Two electrons in an oblate quantum dot

Two electrons in a trap with frequencies 1, 1 and 1.2 have the relative Hamiltonian H = p² + ¼[x² + y² + 1.44z²] + λ/r on ℝ³, in oscillator units, with λ = 2. E₁ ≤ E₂ ≤ … are its singlet levels that are odd in z, with angular momentum 3 about that axis.

Bounds, including ρ, are rounded outwards (lower ones down, upper ones up). Gaps come from the printed numbers.

At λ = 0, the levels 1.2(i + ½) + (j + 1), with i odd and j = 3, 5, …, begin with 5.8 at (1, 3), 7.8 at (1, 5), 8.2 at (3, 3), 9.8 at (1, 7) and 10.2 at (3, 5). The tangent 2/r ≥ 3/3.33 − r²/3.33³ takes 0.1083 off each squared trap frequency, leaving modes 1.1540 and 0.9443. So E₁ ≥ 6.409 from 0.9009 + 1.5 × 1.1540 + 4 × 0.9443 and E₂ ≥ 8.297 from 0.9009 + 1.5 × 1.1540 + 6 × 0.9443.

Trial functions are rᵏ Y(l, m = 3) exp(−0.275r²), with θ the angle from the z axis and |l| ≤ k ≤ D. H sends rᵏ to [l(l + 1) − k(k + 1)]rᵏ⁻² + λrᵏ⁻¹ + (1.1k + 1.65)rᵏ + (−0.0525 + 0.11 cos²θ)rᵏ⁺², and between l = 4, 6 and 8, cos²θ has diagonal 3/11, 13/33, 25/57 and couplings √(48/1573) and √(88/1989).

Levels rise with λ, and if Eₙ₊₁ ≥ ρ, a state with mean η < ρ and variance σ² proves Eₙ ≥ η − σ²/(ρ − η). So start from E₅ ≥ 10.2, and raise λ while the Ritz value of E₄ (D = 28) stays under that.
λ | Ritz values just below η | η − σ²/(ρ − η) | from here on
1.2 | 6.19, 8.16, 8.55 | 10.1413 − (6.9×10⁻²²)/(10.2 − 10.1413) | E₄ ≥ 10.141

At λ = 2, take ρ = 10.141. On the lowest three Ritz vectors, each negative eigenvalue μ of H − ρ against (H − ρ)² gives one of Lehmann's lower bounds ρ + 1/μ, from E₃ down. E₁'s gap is relative to its Coulomb shift 0.653.
D | functions | E₃ | E₂ | E₁ | σ² for E₁ | gap | time
6 | 4 | [8.754, 8.820] | [8.377, 8.473] | [6.45335, 6.45429] | 0.0032 | 0.14% | 7 ms
8 | 9 | [8.7787, 8.7813] | [8.4008, 8.4049] | [6.453491, 6.453503] | 4.0×10⁻⁵ | 0.0018% | 10 ms
12 | 25 | [8.78042128, 8.78042184] | [8.40328545, 8.40328621] | [6.453496249, 6.453496250] | 2.0×10⁻⁹ | 1.5×10⁻⁷% | 20 ms
For E₁ alone, ρ = 8.297 would have served too. E₁'s trial state has weights 0.9891, 0.0108 in l = 4, 6, and under 0.0001 in each other l.